Ground-state conditions on ⟨Z⟩ for the spin-1/2 XXZ model in a field on the bond-decorated quartz net, Δ = 0.5, h = 2.5

Spins 1/2 with Pauli matrices X, Y, Z sit on the infinite quartz net with an extra site on every bond. Its 3D cell has nine sites (A1 to A3, B1 to B6), and B6(0,0,1) is B6 shifted by (0,0,1) cells. Each cell's twelve bonds are equivalent, with J = 1: A1–B1, A1–B2, A1–B3, A1–B6(0,0,1), A2–B1, A2–B3(1,1,0), A2–B4, A2–B5(1,0,0), A3–B2(0,1,−1), A3–B4, A3–B5, A3–B6.
H = Σ J (XᵢXⱼ + YᵢYⱼ + Δ ZᵢZⱼ) − h Σ Zᵢ counts each bond once, with Δ = 0.5 and h = 2.5. Bound m(A), the mean of ⟨Z⟩ over the A sites, from both sides, for every periodic state that has the least energy per site, e.

Bounds and ranges are rounded outwards (lower ends down, upper ends up). Widths and percentages come from the printed numbers.

Let t be the mean of ⟨XX + YY⟩ over the bonds, z that of ⟨ZZ⟩ over the bonds and m(A), m(B) those of ⟨Z⟩ over each letter's sites. Then e = (4/3)t + (2/3)z − (5/6)m(A) − (5/3)m(B). Averaged over spin rotations about z, a bond has ⟨XX⟩ = ⟨YY⟩ = t/2. A ground state is stationary, ⟨[H, O]⟩ = 0 for any local O. It is also stable, ⟨P†[H, P]⟩ ≥ 0, as no local operator P can lower its energy (Bratteli–Kishimoto–Robinson). Both conditions are linear in the state, so they survive averaging over symmetries.

Call A1 site 0 and its neighbours B1, B2, B3, B6(0,0,1) sites 1 to 4. Then
  [H, X₀]/2i = −2.5 Y₀ + 0.5 Y₀Z₁ + 0.5 Y₀Z₂ + 0.5 Y₀Z₃ + 0.5 Y₀Z₄ − Z₀Y₁ − Z₀Y₂ − Z₀Y₃ − Z₀Y₄
  [H, Y₀]/2i = 2.5 X₀ − 0.5 X₀Z₁ − 0.5 X₀Z₂ − 0.5 X₀Z₃ − 0.5 X₀Z₄ + Z₀X₁ + Z₀X₂ + Z₀X₃ + Z₀X₄
For P = aX₀ + ibY₀, stability reads a²(2.5 m(A) − 2z − 2t) + 2ab(−2.5 + 2m(B)) + b²(2.5 m(A) − 2z − 2t) ≥ 0 for all real a and b. In particular a = ±b gives 5m(A) − 4z − 4t − 5 + 4m(B) ≥ 0 and 5m(A) − 4z − 4t + 5 − 4m(B) ≥ 0.
Stationarity of Y₀X₁, with equivalent strings merged and A2 as site 5, is
  m(A) − m(B) − 0.5 ⟨X₀X₁Z₂⟩ − 0.5 ⟨X₀X₁Z₃⟩ − 0.5 ⟨X₀X₁Z₄⟩ + 0.5 ⟨Y₀Y₁Z₅⟩ − ⟨Y₀Z₁Y₅⟩ + ⟨Z₀X₁X₂⟩ + ⟨Z₀X₁X₃⟩ + ⟨Z₀X₁X₄⟩ = 0.

Any state bounds e from above. These repeat a unit along the given cell vectors, perhaps with commuting or disjoint gates on top, so that interval arithmetic can evaluate them on the infinite lattice.
optimized unit | repeated by | e ≤
nine unentangled spins | (1,0,0) (0,1,0) (0,0,1) | −2.1928
nine spins with 12 commuting gates exp(−iθSᶻSᶻ), one a bond, in local axes | (1,0,0) (0,1,0) (0,0,1) | −2.3723
one 15-site and one 12-site cluster | (2,1,0) (1,2,0) (0,0,1) | −2.3403
one 16-site and one 11-site cluster joined by six 4-site gates | (1,3,0) (1,0,0) (0,0,1) | −2.4205

The matrix ⟨P†Q⟩ over any list of operators is positive semidefinite in every state. A ground state averaged over symmetries keeps its energy, so entries can be equated under translations and 12 point operations, and many vanish or coincide by spin symmetries and time reversal. Optimizing over the remaining entries, or moments, is a semidefinite program, whose dual certificate is verified in interval arithmetic. Lists are centred on A1 and B1, with 1 included, and reach is the sum of an operator's sites' distances from the centre, in bonds. This positivity uses X, Y, Z to reach 3 (63+45); H's own bond strings to reach 3 (24+24); other Pauli strings on bonds to reach 5 (120+84); products of spins two steps apart to reach 2 (90+63). Stability uses X, Y, Z to reach 3 (63+45); bond strings to reach 1 (36+18). The equations come from those short products O of two listed operators whose commutator needs no new moment. Each row minimizes and maximizes m(A), and also e where no trial energy is assumed.
row | constraints | moments | equations | m(A) | width, of the possible 2 | e | seconds for m(A)
1 | positivity, and e at most the unentangled state's | 1169 | 0 | −0.773 to 0.731 | 75% | ≥ −2.4851 | 3
2 | positivity, and e at most the best trial state's | 1169 | 0 | −0.341 to 0.391 | 37% | ≥ −2.4851 | 3
3 | positivity and stationarity, with no trial state | 1169 | 53 | −1.000 to 1.000 | 100% | −2.4843 to 3.1667 | 2
4 | row 3, and stability for P on one site | 1169 | 53 | −0.561 to 1.000 | 78% | −2.4843 to −1.8333 | 4
5 | row 3, and stability for sums of one-site operators | 1259 | 63 | −0.479 to 0.716 | 60% | −2.4843 to −1.8335 | 4
6 | row 5, with bond strings in those sums | 1448 | 99 | −0.453 to 0.415 | 43% | −2.4843 to −2.1061 | 7
7 | row 6 without stationarity | 1448 | 0 | −0.466 to 0.426 | 45% | −2.4851 to −2.1008 | 7
8 | row 6, and e at most the best trial state's | 1448 | 99 | −0.232 to 0.260 | 25% | ≥ −2.4843 | 6
9 | row 8 with longer lists | 3531 | 237 | −0.201 to 0.225 | 21% | ≥ −2.4712 | 52

Row 9 takes X, Y, Z to reach 4 (99+99); H's own bond strings to reach 5 (60+42); three-spin products to reach 2 (162+27) for positivity and X, Y, Z to reach 4 (99+99) for stability. The trial energy alone (row 2) leaves a window of 0.732, stability and stationarity alone (row 6) leave 0.868, and together (row 8) they leave 0.492. With no wavefunction at all, the conditions prove e ≤ −2.1061, which is weaker than even the unentangled state.

The rows' certificates aren't printed. Row 9 gives the best lower bound on e, and a trial state the best upper one. So −2.4712 ≤ e ≤ −2.4205, which is 0.2277 to 0.2784 below the unentangled state's −2.1928. Diagonalizing 9 sites with periods (1,0,0) (0,1,0) (0,0,1) gives an uncertified −2.4889, which the lower bound rules out for the infinite lattice.
The result is −0.201 ≤ m(A) ≤ 0.225, from row 9. The unentangled state has 0.353, which is ruled out, and the best trial state has 0.033. Row 8 also bounds other symmetry-averaged means:
mean | proved range
t | −0.965 to −0.739
z | −0.405 to 0.052
m(B) | 0.617 to 0.752
XX on A1–A2 (2 steps apart) | 0.224 to 0.448
XX on A1–B4 (3 steps apart) | −0.343 to −0.001
XX on A1–B2(0,1,0) (3 steps apart) | −0.343 to −0.001

At other fields, row 6 needs no trial state to give:
h | m(A) | e | width of e's range, relative to its lower end
1 | −0.466 to 0.563 | −1.9089 to −0.9634 | 50%
1.5 | −0.463 to 0.293 | −2.0798 to −1.5260 | 27%
2 | −0.462 to 0.277 | −2.2686 to −1.8528 | 18%
3 | −0.238 to 0.631 | −2.7364 to −2.4021 | 12%
3.5 | 0.081 to 0.839 | −3.0304 to −2.8351 | 6.4%
4.5 | 0.999 to 1.000 | −3.8334 to −3.8333 | 0.0026%